Moment hierarchy for the spin-1/2 XY model on the frustrated bilayer honeycomb lattice, J = (1, 1, 1)

Spins 1/2 with Pauli matrices X, Y, Z sit on the infinite frustrated bilayer honeycomb lattice. Its 2D cell has four sites (A1 to A4), and A4(−1,0) is A4 shifted by (−1,0) cells. Each cell's 14 bonds form three symmetry classes:
class 1, J₁ = 1: A1–A4, A1–A4(−1,0), A1–A4(0,−1), A2–A3, A2–A3(1,0), A2–A3(0,1) (in a layer, making separate nets)
class 2, J₂ = 1: A1–A3, A2–A4 (rungs, making dimers)
class 3, J₃ = 1: A1–A2, A1–A2(−1,0), A1–A2(0,−1), A3–A4, A3–A4(−1,0), A3–A4(0,−1) (diagonals between the layers, making separate nets)
H = Σ J (XᵢXⱼ + YᵢYⱼ) counts each bond once. Bound the ground-state energy per site, e.

Bounds and proved ranges are rounded outwards (lower ends down, upper ends up). Gaps and percentages come from the printed numbers.

Let t₁, t₂, t₃ be the means of ⟨XX + YY⟩ over each class. Then e = 1.5 t₁ + 0.5 t₂ + 1.5 t₃. Averaged over spin rotations about z, a bond has ⟨XX⟩ = ⟨YY⟩ = t/2. Squares give a first bound. Products are symmetrized, so that anticommuting strings cancel, and a string outside H is bounded by ±1.
Call A1 site 0 and A4, A4(−1,0), A4(0,−1), A3, A2, A2(−1,0), A2(0,−1) sites 1 to 7, with T₁ = X₀X₁+X₀X₂+X₀X₃+Y₀Y₁+Y₀Y₂+Y₀Y₃, T₂ = X₀X₄+Y₀Y₄ and T₃ = X₀X₅+X₀X₆+X₀X₇+Y₀Y₅+Y₀Y₆+Y₀Y₇. For V = 8.1 + T₁ + 0.7 T₂ + T₃,
  0 ≤ V² = 65.61 + 16.2 T₁ + 11.34 T₂ + 16.2 T₃ + T₁² + 1.4 T₁T₂ + 2T₁T₃ + 0.49 T₂² + 1.4 T₂T₃ + T₃².
On average T₁ = 3t₁, T₂ = t₂, T₃ = 3t₃, T₁² ≤ 24, T₁T₂ = 3t₃, T₁T₃ ≤ 12 + 3t₂, T₂² ≤ 4, T₂T₃ = 3t₁ and T₃² ≤ 24, so 52.8 t₁ + 17.34 t₂ + 52.8 t₃ ≥ −139.57.
Multiplying by 0.02841 gives e ≥ −3.96519 + R, with the remainder R = −0.00005 t₁ + 0.00738 t₂ − 0.00005 t₃ (rounded away from zero). Since t₁ ≤ 2, t₂ ≥ −2 and t₃ ≤ 2, R ≥ −0.01496. So e ≥ −3.9802.

Any state bounds e from above. These repeat a unit along the given cell vectors, perhaps with commuting or disjoint gates on top, so that interval arithmetic can evaluate them on the infinite lattice.
optimized unit | repeated by | e ≤
four unentangled spins | (1,0) (0,1) | −2.5 + 10⁻⁶
four spins with 14 commuting gates exp(−iθSᶻSᶻ), one a bond, in local axes | (1,0) (0,1) | −2.6641
one 16-site cluster | (2,−2) (1,1) | −2.6248
one 12-site cluster joined by three 4-site gates | (1,1) (1,−2) | −2.6768

The matrix ⟨P†Q⟩ over any list of operators is positive semidefinite in every state. A ground state averaged over symmetries keeps its energy, so entries can be equated under translations and 24 point operations, and many vanish or coincide by spin symmetries and time reversal. Optimizing over the remaining entries, or moments, is a semidefinite program, whose dual certificate is verified in interval arithmetic. The list is centred on A1, with 1 included, and reach is the sum of an operator's sites' distances from the centre, in bonds. For example, with A1, A4, A3, A2 as sites 0 to 3, the matrix's real part includes
P \ Q | X₀ | X₁ | X₂ | iZ₀Y₂ | iZ₀Y₃
X₀ | 1 | (1/2)t₁ | (1/2)t₂ | (1/2)t₂ | (1/2)t₃
X₁ | (1/2)t₁ | 1 | (1/2)t₃ | 0 | 0
X₂ | (1/2)t₂ | (1/2)t₃ | 1 | −⟨Z₀Z₂⟩ | 0
iZ₀Y₂ | (1/2)t₂ | 0 | −⟨Z₀Z₂⟩ | 1 | (1/2)t₁
iZ₀Y₃ | (1/2)t₃ | 0 | 0 | (1/2)t₁ | 1

rung | operators added (how many) | moments | e ≥ | relative gap to −2.6768 | uncertified t₁, t₂, t₃ | seconds
1 | X, Y, Z to reach 1 (24); H's own bond strings to reach 1 (14) | 10 | −3.1774 | 19% | −1.23, 1.05, −1.23 | <0.1
2 | X, Y, Z to reach 3 (114); H's own bond strings to reach 2 (32) | 61 | −3.1774 | 19% | −1.23, 1.05, −1.23 | <0.1
3 | other Pauli strings on bonds to reach 2 (112) | 101 | −2.8037 | 4.7% | −1.09, 0.93, −1.09 | 0.1
4 | products of spins two steps apart to reach 2 (216) | 436 | −2.7563 | 3.0% | −1.07, 0.93, −1.07 | 0.6
5 | three-spin products to reach 2 (567) | 974 | −2.7512 | 2.8% | −1.07, 0.93, −1.07 | 4
6 | X, Y, Z to reach 5 (276); products of spins two steps apart to reach 4 (972) | 4449 | −2.7219 | 1.7% | −1.06, 0.93, −1.06 | 45
Three-spin products live on connected triples.

Starting from rung 5's −2.7512, each group of operators is either dropped or extended by one shell, and the extensions' gains were used to choose rung 6:
operators | e ≥ if dropped | next reach (how many) | moments | e ≥ if extended
X, Y, Z | −2.7712 | 4 (186) | 1726 | −2.7408
H's own bond strings | −2.7512 | 3 (80) | 1048 | −2.7476
other Pauli strings on bonds | −2.7538 | 3 (280) | 1191 | −2.7419
products of spins two steps apart | −2.7817 | 3 (324) | 1030 | −2.7432
three-spin products | −2.7563 | not run | – | –
Dropping products of spins two steps apart costs most, 0.0305 or 41% of that rung's gap. Of the extensions that were run, that of X, Y, Z gains most, 0.0104 or 14% of that rung's gap. Adding other Pauli strings on bonds gained 0.3737 at first, but only 0.0026 of that is lost by dropping them now.

Rung 6 raises the −3.9802 worked out above to −2.7219, with a separate certificate that isn't printed. So −2.7219 ≤ e ≤ −2.6768, which is 0.1768 to 0.2219 below the unentangled state's −2.5. Diagonalizing 16 sites with periods (2,−2) (1,1) gives an uncertified −2.7820, which the lower bound rules out for the infinite lattice. Minimizing and maximizing a mean under rung 5 and e ≤ −2.6768 bounds it too.
symmetry-averaged mean | rung 6, uncertified | best trial state | proved range
t₁ | −1.062 | −1.048 | −1.151 to −0.917
t₂ | 0.929 | 0.935 | 0.753 to 1.094
t₃ | −1.062 | −1.048 | −1.151 to −0.917
XX on A1–A1(1,0) (2 steps) | 0.474 | not run | 0.405 to 0.528
XX on A1–A3(1,0) (2 steps) | 0.474 | not run | 0.401 to 0.526
XX on A1–A4(1,−1) (3 steps) | −0.467 | not run | −0.563 to −0.343
XX on A1–A2(1,−1) (3 steps) | −0.467 | not run | not run
XX on A1–A1(1,1) (4 steps) | 0.464 | not run | not run

At other values of J₂, rung 5 and a state with commuting gates, its repeating unit and angles chosen afresh for each row, give these bounds, beside the rung's uncertified means:
J₂ | e ≥ | e ≤ | relative gap | t₁ | t₂ | t₃ | XX on A1–A1(1,0)
0.25 | −3.1136 | −3.0264 | 2.9% | −1.08 | 1.00 | −1.08 | 0.48
0.5 | −2.9901 | −2.9029 | 3.0% | −1.08 | 0.98 | −1.08 | 0.48
0.75 | −2.8693 | −2.7821 | 3.1% | −1.08 | 0.96 | −1.08 | 0.48
1.25 | −2.6360 | −2.5489 | 3.4% | −1.07 | 0.91 | −1.07 | 0.48
1.5 | −2.5236 | −2.4363 | 3.6% | −1.06 | 0.89 | −1.06 | 0.48
2 | −2.3078 | −2.2190 | 4.0% | −1.05 | 0.84 | −1.05 | 0.47